Lehmann's and Ritz's bounds from two functions for a linear rotor in an axial field

A linear rotor has H = L² + V with V = −(1/2) cos θ + (1/4) cos²θ, in units of its rotational constant. E₀ < E₁ < … are its levels among functions of θ alone. Enclose E₀ and E₁ with 2 × 2 matrices.

Bounds, including those on roots, are rounded outwards (lower ones down, upper ones up). Percentage gaps come from the rounded numbers as printed.

Here ∇²ψ = ψ″ + ψ′ cot θ, with weight sin θ. With c = cos θ ∈ [−1, 1], V = c²/4 − c/2.

Without V, level n is n(n + 1). Since
  V + 1/4 = c²/4 − c/2 + 1/4 = (1/4)(1 − c)² ≥ 0
min–max gives E₂ ≥ 6 − 1/4 = 23/4.

Put K = H − 23/4, and take χ₁ = 1 and χ₂ = c. Then Kχ₁ = c²/4 − c/2 − 23/4 and Kχ₂ = c³/4 − c²/2 − 15c/4. Averaging over the normalized measure, ⟨cⁿ⁺²⟩/⟨cⁿ⟩ = (n + 1)/(n + 3) and odd moments vanish, so ⟨c²⟩ = 1/3, ⟨c⁴⟩ = 1/5 and ⟨c⁶⟩ = 1/7. Then
  A₁₁ = (χ₁, Kχ₁) = ⟨c²/4 − c/2 − 23/4⟩ = 1/12 − 23/4 = −17/3
  A₁₂ = (χ₁, Kχ₂) = ⟨c³/4 − c²/2 − 15c/4⟩ = −1/6
  A₂₂ = (χ₂, Kχ₂) = ⟨c⁴/4 − c³/2 − 15c²/4⟩ = 1/20 − 5/4 = −6/5
  B₁₁ = (Kχ₁, Kχ₁) = ⟨c⁴/16 − c³/4 − 21c²/8 + 23c/4 + 529/16⟩ = 1/80 − 7/8 + 529/16 = 161/5
  B₁₂ = (Kχ₁, Kχ₂) = ⟨c⁵/16 − c⁴/4 − 17c³/8 + 19c²/4 + 345c/16⟩ = −1/20 + 19/12 = 23/15
  B₂₂ = (Kχ₂, Kχ₂) = ⟨c⁶/16 − c⁵/4 − 13c⁴/8 + 15c³/4 + 225c²/16⟩ = 1/112 − 13/40 + 75/16 = 153/35
and the overlaps are S = [[1, 0], [0, 1/3]]. A is negative definite, with determinant 1219/180.

Write E = 23/4 − s. Ritz's det(A + sS) = 0 is 60s² − 556s + 1219 = 0, with roots of at least 5.706231 and 3.560434. Lehmann's det(B + sA) = 0 is 42665s² − 396272s + 871976 = 0, with roots of at most 5.706512 and 3.581477. The latter is Ritz's method for 1/K on the vectors Kχ, and gives lower bounds on E₀ and E₁, since K has no third negative level.

So 0.043488 ≤ E₀ ≤ 0.043769 and 2.168523 ≤ E₁ ≤ 2.189566, gaps of 0.013% and 0.99% of the numerical spacing. The uncertified numerical values are 0.0435107 and 2.1714759.